Temple's inequality for a quadratic-plus-quartic potential in three dimensions

(a) A particle in three dimensions has H = −∇² + V with V = r⁴ + r²/2 (ħ²/2m = 1). E₀ is its lowest energy with angular momentum ℓ = 1. Enclose E₀ from the mean and variance of H in simple states, with a proved bound on the next level.
(b) As in (a), with ℓ = 2.
(c) As in (a), with ℓ = 3.

Bounds are rounded outwards (lower ones down, upper ones up), ρ is rounded down, and energy variances are rounded up. Gaps and percentages come from the rounded numbers as printed.

(a) Writing ψ = rYf(r), with Y a spherical harmonic, makes f a radial function in 5 dimensions, with ∇²f = f″ + 4f′/r and weight r⁴.

Let E₁ be the next level in this sector. The harmonic potential V₀ = 4r² has levels eₙ = 2(4n + 5). Since
  V − V₀ + 25/8 = r⁴ − 7r²/2 + 25/8 = (r² − 7/4)² + 1/16 ≥ 0
min–max gives E₁ ≥ 18 − 25/8 = 119/8.

If E₁ ≥ ρ, then (H − E₀)(H − ρ) ≥ 0, so a state of mean energy η < ρ and variance σ² gives Temple's bounds η − σ²/(ρ − η) ≤ E₀ ≤ η. Take ρ = 119/8.

For f = φ = e^(−r²), (H − 10)f = (r⁴ − 7r²/2)φ. Averaging over the normalized φ², ⟨rⁿ⁺²⟩/⟨rⁿ⟩ = (n + 5)/4, so ⟨r²⟩ = 5/4, ⟨r⁴⟩ = 35/16, ⟨r⁶⟩ = 315/64 and ⟨r⁸⟩ = 3465/256. Then
  (f, (H − 10)f) = ⟨r⁴ − 7r²/2⟩ = 35/16 − 35/8 = −35/16
  ‖(H − 10)f‖² = ⟨r⁸ − 7r⁶ + 49r⁴/4⟩ = 3465/256 − 2205/64 + 1715/64 = 1505/256
so η = 10 − 35/16 = 125/16 and σ² = 1505/256 − (35/16)² = 35/32. Thus E₀ ≥ 125/16 − (35/32)/(119/8 − 125/16) = 13845/1808 > 7.657.

So 7.657 ≤ E₀ ≤ 7.813, a gap of 2.0% of the height above the bottom of the well. Numerically (uncertified) E₀ ≈ 7.7592. On the same scale the lower bound misses it by 1.3%, and the upper by 0.69%. Weinstein's η − σ, which is first order in σ, gives only E₀ ≥ 6.766 for this state.

(b) Writing ψ = r²Yf(r), with Y a spherical harmonic, makes f a radial function in 7 dimensions, with ∇²f = f″ + 6f′/r and weight r⁶.

The harmonic potential V₀ = 25r²/4 has levels eₙ = (5/2)(4n + 7). Since
  V − V₀ + 529/64 = r⁴ − 23r²/4 + 529/64 = (r² − 23/8)² ≥ 0
min–max gives E₁ ≥ 55/2 − 529/64 = 1231/64.

Take ρ = 19.

For f = φ = e^(−7r²/6), (H − 49/3)f = (r⁴ − 89r²/18)φ. Averaging over the normalized φ², ⟨rⁿ⁺²⟩/⟨rⁿ⟩ = 3(n + 7)/14, so ⟨r²⟩ = 3/2, ⟨r⁴⟩ = 81/28, ⟨r⁶⟩ = 2673/392 and ⟨r⁸⟩ = 104247/5488. Then
  (f, (H − 49/3)f) = ⟨r⁴ − 89r²/18⟩ = 81/28 − 89/12 = −95/21
  ‖(H − 49/3)f‖² = ⟨r⁸ − 89r⁶/9 + 7921r⁴/324⟩ = 104247/5488 − 26433/392 + 7921/112 = 61157/2744
so η = 49/3 − 95/21 = 248/21 and σ² = 61157/2744 − (95/21)² < 1.83. Thus E₀ ≥ 248/21 − 1.83/(19 − 248/21) > 11.555.

So 11.555 ≤ E₀ ≤ 11.810, a gap of 2.2% of the height above the bottom of the well. Numerically (uncertified) E₀ ≈ 11.6801. On the same scale the lower bound misses it by 1.1%, and the upper by 1.1%. Weinstein's η − σ, which is first order in σ, gives only E₀ ≥ 10.456 for this state.

(c) Writing ψ = r³Yf(r), with Y a spherical harmonic, makes f a radial function in 9 dimensions, with ∇²f = f″ + 8f′/r and weight r⁸.

The harmonic potential V₀ = 25r²/4 has levels eₙ = (5/2)(4n + 9). Since
  V − V₀ + 529/64 = r⁴ − 23r²/4 + 529/64 = (r² − 23/8)² ≥ 0
min–max gives E₁ ≥ 65/2 − 529/64 = 1551/64.

Take ρ = 24.

For f = φ = e^(−9r²/8), (H − 81/4)f = (r⁴ − 73r²/16)φ. Averaging over the normalized φ², ⟨rⁿ⁺²⟩/⟨rⁿ⟩ = 2(n + 9)/9, so ⟨r²⟩ = 2, ⟨r⁴⟩ = 44/9, ⟨r⁶⟩ = 1144/81 and ⟨r⁸⟩ = 11440/243. Then
  (f, (H − 81/4)f) = ⟨r⁴ − 73r²/16⟩ = 44/9 − 73/8 = −305/72
  ‖(H − 81/4)f‖² = ⟨r⁸ − 73r⁶/8 + 5329r⁴/256⟩ = 11440/243 − 10439/81 + 58619/576 = 310585/15552
so η = 81/4 − 305/72 = 1153/72 and σ² = 310585/15552 − (305/72)² < 2.03. Thus E₀ ≥ 1153/72 − 2.03/(24 − 1153/72) > 15.759.

For f = (1 + r²)φ with φ = e^(−3r²/2), (H − 16)f = (r⁶ − 15r⁴/2 + 29r²/2 − 7)φ. Averaging over the normalized φ², ⟨rⁿ⁺²⟩/⟨rⁿ⟩ = (n + 9)/6, so ⟨r²⟩ = 3/2, ⟨r⁴⟩ = 11/4, ⟨r⁶⟩ = 143/24, ⟨r⁸⟩ = 715/48, ⟨r¹⁰⟩ = 12155/288 and ⟨r¹²⟩ = 230945/1728. Then
  ‖f‖² = ⟨r⁴ + 2r² + 1⟩ = 11/4 + 3 + 1 = 27/4
  (f, (H − 16)f) = ⟨r⁸ − 13r⁶/2 + 7r⁴ + 15r²/2 − 7⟩ = 715/48 − 1859/48 + 77/4 + 45/4 − 7 = −1/3
  ‖(H − 16)f‖² = ⟨r¹² − 15r¹⁰ + 341r⁸/4 − 463r⁶/2 + 1261r⁴/4 − 203r² + 49⟩ = 230945/1728 − 60775/96 + 243815/192 − 66209/48 + 13871/16 − 609/2 + 49 = 2185/864
so η = 16 + (−1/3)/(27/4) = 1292/81 and σ² = (2185/864)/(27/4) − (4/81)² < 0.373. Thus E₀ ≥ 1292/81 − 0.373/(24 − 1292/81) > 15.904.

So 15.904 ≤ E₀ ≤ 15.951, a gap of 0.30% of the height above the bottom of the well. Numerically (uncertified) E₀ ≈ 15.9306. On the same scale the lower bounds 15.759 and 15.904 miss it by 1.1% and 0.17%, and the upper bounds 16.014 and 15.951 by 0.52% and 0.13%. Weinstein's η − σ, which is first order in σ, gives only E₀ ≥ 15.339 for the last state.